Ground-state bootstrap of three planar rotors with chiral coupling

The angles φⱼ have period 2π, and nⱼ = −i ∂/∂φⱼ has no cut-off. H = n₁² + n₂² + n₃² + V, with
  V = −4 cos φ₂ + 2 sin(φ₁ − φ₃) + 2 sin(φ₂ − φ₃).
Bound the ground energy E₀ on both sides.

Bounds, including derived ones, are rounded outwards (lower ones down, upper ones up). Gaps and growth factors come from the printed numbers.

The ground state is invariant under (φ₁, φ₂, φ₃) → (−φ₁, −φ₂, −φ₃ + π). For an angle θ, write i[H, θ] = 2κm with [θ, m] = i, and V′ = i[m, V]. The stationarity of m sin tθ is the recursion 2κt⟨m cos tθ m⟩ = ⟨V′ sin tθ⟩ − ½κt³⟨cos tθ⟩. For instance, at t = 1:
  θ = φ₁ − φ₃: κ = 2, m = 0.5n₁ − 0.5n₃, V′ = 2 cos(φ₁ − φ₃) + cos(φ₂ − φ₃)
    ⟨m cos θ m⟩ = −0.25⟨cos(φ₁ − φ₃)⟩ + 0.125⟨sin(φ₁ − φ₂)⟩ + 0.25⟨sin(2φ₁ − 2φ₃)⟩ + 0.125⟨sin(φ₁ + φ₂ − 2φ₃)⟩
  θ = φ₂: κ = 1, m = n₂, V′ = 4 sin φ₂ + 2 cos(φ₂ − φ₃)
    ⟨m cos θ m⟩ = 1 − 0.25⟨cos φ₂⟩ + 0.5⟨sin φ₃⟩ − ⟨cos 2φ₂⟩ + 0.5⟨sin(2φ₂ − φ₃)⟩
  θ = φ₂ − φ₃: κ = 2, m = 0.5n₂ − 0.5n₃, V′ = 2 sin φ₂ + cos(φ₁ − φ₃) + 2 cos(φ₂ − φ₃)
    ⟨m cos θ m⟩ = 0.25⟨cos φ₃⟩ − 0.125⟨sin(φ₁ − φ₂)⟩ − 0.25⟨cos(φ₂ − φ₃)⟩ − 0.25⟨cos(2φ₂ − φ₃)⟩ + 0.125⟨sin(φ₁ + φ₂ − 2φ₃)⟩ + 0.25⟨sin(2φ₂ − 2φ₃)⟩

For a real periodic F, H is the local energy ε = (H exp F)/exp F plus a positive form in the operators ∂ⱼ − ∂ⱼF. Take
  F = 1.1 cos φ₂ − 0.5 sin(φ₁ − φ₃) − 0.4 sin(φ₂ − φ₃)
  ∂₁F = −0.5 cos(φ₁ − φ₃)
  ∂₂F = −1.1 sin φ₂ − 0.4 cos(φ₂ − φ₃)
  ∂₃F = 0.5 cos(φ₁ − φ₃) + 0.4 cos(φ₂ − φ₃)
  ε = −1.015 − 2.9 cos φ₂ − 0.44 sin φ₃ + sin(φ₁ − φ₃) − 0.2 cos(φ₁ − φ₂) + 0.605 cos 2φ₂ + 1.2 sin(φ₂ − φ₃) − 0.44 sin(2φ₂ − φ₃) − 0.25 cos(2φ₁ − 2φ₃) − 0.2 cos(φ₁ + φ₂ − 2φ₃) − 0.16 cos(2φ₂ − 2φ₃)
A sum of squares proves ε ≥ −5.3, so E₀ ≥ −5.3. With more harmonics,
  F = 1.62 cos φ₂ + 0.26 sin φ₃ − 0.49 sin(φ₁ − φ₃) − 0.08 cos 2φ₂ − 0.35 sin(φ₂ − φ₃) + 0.02 sin(2φ₂ − φ₃)
  ε = −1.7224 − 0.1274 cos φ₁ − 2.1908 cos φ₂ − 0.3134 sin φ₃ + 1.02 sin(φ₁ − φ₃) − 0.1715 cos(φ₁ − φ₂) + 0.9974 cos 2φ₂ + 0.056 sin(φ₂ + φ₃) + 1.2352 sin(φ₂ − φ₃) − 0.0338 cos 2φ₃ − 0.1274 cos(φ₁ − 2φ₃) + 0.0098 cos(φ₁ − 2φ₂) − 0.2592 cos 3φ₂ − 0.467 sin(2φ₂ − φ₃) − 0.091 cos(φ₂ − 2φ₃) − 0.2401 cos(2φ₁ − 2φ₃) − 0.1715 cos(φ₁ + φ₂ − 2φ₃) + 0.0128 cos 4φ₂ + 0.1208 sin(3φ₂ − φ₃) − 0.1173 cos(2φ₂ − 2φ₃) + 0.0098 cos(φ₁ + 2φ₂ − 2φ₃) − 0.0064 sin(4φ₂ − φ₃) + 0.021 cos(3φ₂ − 2φ₃) − 0.001 cos(4φ₂ − 2φ₃)
Now ε ≥ −4.99, so E₀ ≥ −4.99.

At level L, an operator O combines products of up to L of V's exponentials, and of up to L − 1 with one nⱼ. Every state has ⟨O†O⟩ ≥ 0, and the ground state is stationary and has ⟨O†[H, O]⟩ ≥ 0 too. The least and greatest ⟨H⟩ that they allow bound E₀, by exactly checked semidefinite duals. The gap is from the lower bound to the best trial energy, relative to the zero-point energy, E₀ − min V ≈ 3.57.

L | operators | lower, from ⟨O†O⟩ alone | lower | upper | gap | seconds
1 | 10 | −4.87 | −4.77 | none | 0.096 | 0.08
2 | 46 | −4.475 | −4.449 | −2.60 | 0.0059 | 2

Trial states give E₀ ≤ −4.21 (a product state) and E₀ ≤ −4.428 (all |nⱼ| ≤ 9). With constraints left out at level 2:

restriction | lower | distance from the best trial energy grows by
no exponential multiplies an nⱼ | −4.521 | ×4.4
only multiples of one term's angle | −4.455 | ×1.3
⟨O†[H, O]⟩ ≥ 0 only at level 1, stationarity kept | −4.472 | ×2.1
no product of two exponentials | −4.493 | ×3.1
no new operator uses φ₂ | −4.513 | ×4.0

The constraints bound other means too. The last two columns are uncertified.

mean of | certified at level 2, with ⟨H⟩ ≤ the trial energy | an optimum of ⟨O†O⟩ ≥ 0 at level 1 | product state
sin(φ₁ − φ₃) | [−0.674, −0.617] | −0.67 | −0.57
sin(φ₂ − φ₃) | [−0.703, −0.666] | −0.71 | −0.68
cos φ₂ | [0.8282, 0.8383] | 0.84 | 0.85
n₁² | [0.277, 0.376] | 0.24 | 0.36
n₁n₂ | [−0.031, −0.012] | −0.013 | 0 within 10⁻⁴
n₃² | [0.476, 0.552] | 0.37 | 0.55

O = −sin φ₂ − 0.4 cos(φ₁ − φ₃) + 0.8 cos(φ₂ − φ₃) has zero mean, ⟨O[H, O]⟩ ≤ 0.525 and ⟨O²⟩ ≥ 0.247, so E₁ − E₀ ≤ 2.126 (diagonalization gives 0.923). The harmonic approximation min V + ½Σω, with min V ≈ −8 and ω ≈ 1.04, 2.83, 3.86, gives −4.135, which is provably too high.